Octupole sum rules for the m = 2 state of planar hydrogen, and the bounds that they give

In atomic units and the continuum, H = −½∇² − 1/r in the plane, and ψ is its nodeless state with m = 2, of energy E = −2/25. The operator W = (x + iy)³ raises its angular momentum by 3. Let w be the weights of the normalized Wψ on the levels of H, continuum included, and ω their energies above E, in units of 2|E|. From the sums t_k = Σw/ωᵏ, bound this channel's mean excitation energy I, defined by t₋₁ ln I = Σwω ln ω; and J = Σwω/(ω² + ν²), this channel's part of the response at the imaginary frequency iν with ν = 2. Bounds are rounded outwards. Widths are taken from the printed bounds; other table entries, intermediate steps and diagnostics use unrounded values.

With s = 2r/5, the reduced radial function of Wψ is g = s^(11/2) e⁻ˢ, with the moments ⟨s⁻²⟩ = 2/55, ⟨s⁻¹⟩ = 2/11, ⟨s⟩ = 6, ⟨s²⟩ = 39 and ⟨s³⟩ = 273. In its channel, K = (H − E)/(2|E|) acts as K sʲg = [(j + 3)sʲ⁻¹ − ½j(j + 10)sʲ⁻²]g. Its lowest levels are ω₁ = ½(1 − (5/11)²) = 48/121 and ω₂ = ½(1 − (5/13)²) = 72/169, and the continuum starts at ½. Since Kg = 3g/s, t₋₁ = 6/11 and t₋₂ = 18/55.

Inverse powers stay polynomial (Dalgarno–Lewis). Matching from the top power down gives K⁻¹g = (11/24 + s/4)g, K⁻²g = (1397/2880 + 127s/480 + s²/20)g and K⁻³g = (47839/69120 + 4349s/11520 + 41s²/480 + s³/120)g. So t₁ = 11/24 + 3/2 = 47/24, t₂ = ‖K⁻¹g‖²/‖g‖² = 121/576 + 11/8 + 39/16 = 2317/576, and likewise t₃ = 591907/69120, t₄ = 31086089/1658880 and t₅ = 1668352507/39813120. All sums to t₁₈ take 33 ms in exact arithmetic. They are moments in u = 1/ω, which lies between 0 and 121/48. Gauss's rule with k free nodes matches 2k moments, and Radau's, with one more node fixed, matches 2k + 1. If a function's next derivative keeps one sign, so does the error of either.

For I, −ln u has positive even derivatives, so Gauss's rule for the weights wω is too low. Those of −u ln u are negative, so the rule for wω² is too high. One node each gives t₋₁/t₀ = 6/11 ≤ I ≤ t₋₂/t₋₁ = 3/5. Two nodes are the roots of 11/4 − 83u/24 + u² and of 55/24 − 77u/24 + u². They put 0.2147 at 1.239 and 0.3307 at 2.219 in the first case, and 0.1444 at 1.073 and 0.1829 at 2.135 in the second.
k | last sum used | lower | upper | width/I
1 | t₀ | 0.545 | 0.600 | 9.7%
2 | t₂ | 0.5668 | 0.5695 | 0.47%
3 | t₄ | 0.56830 | 0.56863 | 0.058%
4 | t₆ | 0.568497 | 0.568557 | 0.011%
5 | t₈ | 0.568532 | 0.568547 | 0.0026%
6 | t₁₀ | 0.5685402 | 0.5685442 | 0.00070%
The closed-form spectrum gives I = 0.568543 to six digits (uncertified).

J is the integral of v/(1 + 4v) over v = u², with weights wω whose moments are t₋₁, t₁, t₃, …; these rules are its Padé approximants. The mean is t₁/t₋₁ = 517/144, and the function is concave, so J ≤ (47/24)/(1 + 517/36) = 141/1106 ≈ 0.1275. The odd derivatives are positive, so a node at v = 0 gives a lower bound, with no use of the gap. The other node is t₃/t₁ = 591907/135360, so J ≥ (47/24)/(1 + 591907/33840) = 66270/625747 ≈ 0.1059. This holds although the power series in ν diverges beyond ω₁ = 48/121.
k | last sum used | Radau | Gauss | width/J
1 | t₃ | 0.105 | 0.128 | 18%
2 | t₇ | 0.1202 | 0.1255 | 4.3%
3 | t₁₁ | 0.1232 | 0.1249 | 1.4%
4 | t₁₅ | 0.12410 | 0.12461 | 0.41%
The closed-form spectrum gives J = 0.124469 to six digits (uncertified).